Barta bounds for the 3dδ level of NeLi¹²⁺ at R = 0.8

An electron in ℝ³ has H = −½Δ − 10/r_A − 3/r_B in atomic units, with A and B fixed 0.8 apart. With ξ = (r_A+r_B)/0.8 and η = (r_B−r_A)/0.8, 3dδ is ρ²e^(2iφ)f(ξ)g(η), in cylindrical ρ and φ, where f has no node and g has no node. We enclose its energy E without any integral.

Bounds are rounded outwards (lower ones down, upper ones up). Gaps come from the printed bounds.

The atomic ψ = ρ²e^(2iφ)exp(−(10/3)r_A) has Hψ/ψ = −50/9 − 3/r_B, which has no floor. With both cusps, ρ²e^(2iφ)exp(−(10/3)r_A − r_B) has Hψ/ψ = −109/18 − (10/3)cos θ, where AB subtends θ at the electron, so −169/18 ≤ E ≤ −49/18.

For E = −(25/8)p², 2r_Ar_B(H−E) acts on fg as the sum of
X = −(ξ²−1)∂² − 6ξ∂ + p²(ξ²−1) − 10.4ξ and Y = −(1−η²)∂² + 6η∂ + p²(1−η²) − 5.6η.
X's lowest eigenvalue α and Y's lowest β grow with p and cancel at 3dδ, so α + β ≥ 0 at some p proves E ≥ −(25/8)p². By Barta's inequality they lie within the ranges of Xf/f and Yg/g for positive trial functions.

From below, take p = 1.629, t = (ξ−1)/(ξ+1) in [0,1), and f = (ξ+1)^(0.193) e^(−1.629ξ)h(t). Then Xf/f has the term (3.258×3.193 − 10.4)ξ ≥ 0.002794, and the rest is −1.2078 − 0.4232t − [t(1−t)²h″ + (3 − 8.13t − 1.386t²)h′]/h. Put h = exp(∫v dt) with v = 0.046. That makes the rest
−1.3458 − 0.0514t + 0.0680t² − 0.0021t³,
whose turning and end values are −1.3458 at t = 0, −1.3556 at 0.38 and −1.3313 at 1. Adding the ξ term's 0.002794, α ≥ −1.353.
Put g = exp(∫v dη) with v = 0.968 + 0.264η. Then Yg/g = 2.6536 − 5.6η − 2.6536η² − (1−η²)(1.2010 + 0.5111η + 0.0697η²) + 6η(0.968 + 0.264η)
= 1.4526 − 0.3031η + 0.0617η² + 0.5111η³ + 0.0697η⁴,
whose turning and end values are 1.3760 at η = −1, 1.5602 at −0.51, 1.3757 at 0.39 and 1.7920 at 1. So β ≥ 1.375, α + β ≥ 0.022, and E ≥ −(25/8)(1.629)² ≥ −8.293. Here and below, coefficients are shown rounded, but each step and value uses the exact ones.

From above, take p = 1.615, and f = (ξ+1)^(0.21) e^(−1.615ξ)h(t). Then Xf/f has the term (3.23×3.21 − 10.4)ξ ≤ −0.0317, and the rest is −1.3083 − 0.4641t − [t(1−t)²h″ + (3 − 8.04t − 1.42t²)h′]/h. Put h = exp(∫v dt) with v = 0.05. That makes the rest
−1.4583 − 0.0646t + 0.076t² − 0.0025t³,
whose turning and end values are −1.4583 at t = 0, −1.4722 at 0.43 and −1.4494 at 1. Adding the ξ term's −0.0317, α ≤ −1.481.
Put g = exp(∫v dη) with v = 1.01 + 0.17η. Then Yg/g = 2.6082 − 5.6η − 2.6082η² − (1−η²)(1.1901 + 0.3434η + 0.0289η²) + 6η(1.01 + 0.17η)
= 1.4181 + 0.1166η − 0.4270η² + 0.3434η³ + 0.0289η⁴,
whose turning and end values are 0.5600 at η = −1, 1.4273 at 0.17, 1.4123 at 0.60 and 1.4800 at 1. So β ≤ 1.480, α + β ≤ −0.001, and E ≤ −(25/8)(1.615)² ≤ −8.150.

At p = 1.629, α's floor −1.353 becomes −1.63 without the coefficient 0.046. At p = 1.629, β's floor 1.375 becomes −4.02 without the coefficient 0.968 and −0.21 without the coefficient 0.264. Without (ξ+1)^(0.193), Xf/f would fall like −0.626ξ and give no bound.

Tuning p and the polynomials in the two exponents, of the listed degrees in t and η, gives these bounds on E. It starts from a fit to the finite-difference results below. The slack is how far the floors lie under α and β at the true p.
degrees | lower | upper | gap/(−E) | slack under α, β | time
0, 0 | −16.6 | −5.2 | 138% | 0.3, 7 | 4 ms
0, 1 | −9.40 | −8.01 | 17% | 0.3, 1 | 30 ms
1, 2 | −8.277 | −8.205 | 0.87% | 0.001, 0.06 | 80 ms
1, 3 | −8.241 | −8.226 | 0.18% | 0.001, 0.005 | 70 ms
2, 4 | −8.23617 | −8.23593 | 0.0029% | 5×10⁻⁵, 6×10⁻⁵ | 70 ms
3, 6 | −8.2360983 | −8.2360890 | 0.00011% | <10⁻⁶, 6×10⁻⁶ | 0.1 s

Finite differences, uncertified, give E ≈ −8.23609 and α = −β ≈ −1.424. At degree 2, the best Yg/g touches its floor at −1.00 (weight 0.09) and 0.40 (weight 0.91), the weights being the Lagrange multipliers of the search for the highest floor. As a distribution these have ⟨η⟩ = 0.27 and ⟨η²⟩ = 0.24, against the true 0.28 and 0.20.